The least nuclear charge that holds eight bosons, two of charge −1 and six of charge −6

In the continuum, bosons of unit mass, two of charge −1 and six of charge −6, surround a fixed charge Z: H = Σ (pᵢ²/2 − Zqᵢ/rᵢ) + Σ qᵢqⱼ/rᵢⱼ, with qᵢ their charges' magnitudes. Bound Z*, the infimum of the Z at which the bottom E of its spectrum is an eigenvalue.

Bounds are rounded outwards (lower ones down, upper ones up). Gaps come from the printed bounds.

1. Lieb's argument. Let ψ be a normalizable ground state, and take the inner product of (H − E)ψ = 0 with rᵢψ, the weight being cut off far away if need be. The Hamiltonian without particle i is at least E, and the kinetic term is positive, as rp² + p²r > 0 by Hardy's inequality. So Σⱼ qᵢqⱼ⟨rᵢ/rᵢⱼ⟩ < Zqᵢ. Summed over any group, with rᵢ + rⱼ ≥ rᵢⱼ, this gives (Σq)² − Σq² < 2ZΣq. Taking in more and more of the particles:
Charge −6: Z > (36² − 6·36)/72 = 15
All particles: Z > (38² − (2 + 6·36))/76 = 613/38 ≥ 16.13

2. Adding the last particle. Multiply a lowest state of the others by e^(−ζr), whose normalized density has a potential nowhere above ζ. Symmetry needn't be imposed, as the lowest energy is always bosonic. The energy changes by at most ζ²/2 − (Z − 37)ζ for a charge −1 and ζ²/2 − 6(Z − 32)ζ for a charge −6. For Z > 37 each can be negative, so E lies below every threshold, and is an eigenvalue by the HVZ theorem.

Result: 16.13 ≤ Z* ≤ 37. Relative to the charge that makes it neutral, 38, the gaps are 57.9% (charge −6) and 54.9% (all particles).

At Z = 39, the best ζ in step 2 shows that removal costs I ≥ 2²/2 for a charge −1 and 42²/2 for a charge −6. The Hamiltonian without particle i is then at least E + Iᵢ, and step 1 sharpens to Σ Iᵢ⟨rᵢ⟩ < ZΣq − Σ qᵢqⱼ, over pairs. That gives 4⟨r⟩₁ + 5292⟨r⟩₆ < 39·38 − 613 = 869, where the subscript is q. So the mean radii are below 218 and 0.165.

Second case. Bosons of unit mass, four of charge −1 and two of charge −6, surround a fixed charge Z: H = Σ (pᵢ²/2 − Zqᵢ/rᵢ) + Σ qᵢqⱼ/rᵢⱼ, with qᵢ their charges' magnitudes.

1. Lieb's argument.
Charge −6: Z > (12² − 2·36)/24 = 3
All particles: Z > (16² − (4 + 2·36))/32 = 45/8 ≥ 5.62

2. Adding the last particle. The energy changes by at most ζ²/2 − (Z − 15)ζ for a charge −1 and ζ²/2 − 6(Z − 10)ζ for a charge −6. For Z > 15 each can be negative, so E lies below every threshold, and is an eigenvalue by the HVZ theorem.

Result: 5.62 ≤ Z* ≤ 15. Relative to the charge that makes it neutral, 16, the gaps are 75.0% (charge −6) and 58.6% (all particles).

At Z = 17, the best ζ in step 2 shows that removal costs I ≥ 2²/2 for a charge −1 and 42²/2 for a charge −6. That gives 8⟨r⟩₁ + 1764⟨r⟩₆ < 17·16 − 90 = 182, where the subscript is q. So the mean radii are below 22.8 and 0.104.

Third case. Bosons of unit mass, four of charge −1 and three of charge −6, surround a fixed charge Z: H = Σ (pᵢ²/2 − Zqᵢ/rᵢ) + Σ qᵢqⱼ/rᵢⱼ, with qᵢ their charges' magnitudes.

1. Lieb's argument.
Charge −6: Z > (18² − 3·36)/36 = 6
All particles: Z > (22² − (4 + 3·36))/44 = 93/11 ≥ 8.45

2. Adding the last particle. The energy changes by at most ζ²/2 − (Z − 21)ζ for a charge −1 and ζ²/2 − 6(Z − 16)ζ for a charge −6. For Z > 21 each can be negative, so E lies below every threshold, and is an eigenvalue by the HVZ theorem.

Result: 8.45 ≤ Z* ≤ 21. Relative to the charge that makes it neutral, 22, the gaps are 68.2% (charge −6) and 57.0% (all particles).

At Z = 23, the best ζ in step 2 shows that removal costs I ≥ 2²/2 for a charge −1 and 42²/2 for a charge −6. That gives 8⟨r⟩₁ + 2646⟨r⟩₆ < 23·22 − 186 = 320, where the subscript is q. So the mean radii are below 40 and 0.121.

Fourth case. Bosons of unit mass, six of charge −1 and four of charge −6, surround a fixed charge Z: H = Σ (pᵢ²/2 − Zqᵢ/rᵢ) + Σ qᵢqⱼ/rᵢⱼ, with qᵢ their charges' magnitudes.

1. Lieb's argument.
Charge −6: Z > (24² − 4·36)/48 = 9
All particles: Z > (30² − (6 + 4·36))/60 = 12.5

2. Adding the last particle. The energy changes by at most ζ²/2 − (Z − 29)ζ for a charge −1 and ζ²/2 − 6(Z − 24)ζ for a charge −6. For Z > 29 each can be negative, so E lies below every threshold, and is an eigenvalue by the HVZ theorem.

Result: 12.5 ≤ Z* ≤ 29. Relative to the charge that makes it neutral, 30, the gaps are 66.7% (charge −6) and 55.0% (all particles).

At Z = 31, the best ζ in step 2 shows that removal costs I ≥ 2²/2 for a charge −1 and 42²/2 for a charge −6. That gives 12⟨r⟩₁ + 3528⟨r⟩₆ < 31·30 − 375 = 555, where the subscript is q. So the mean radii are below 46.3 and 0.158.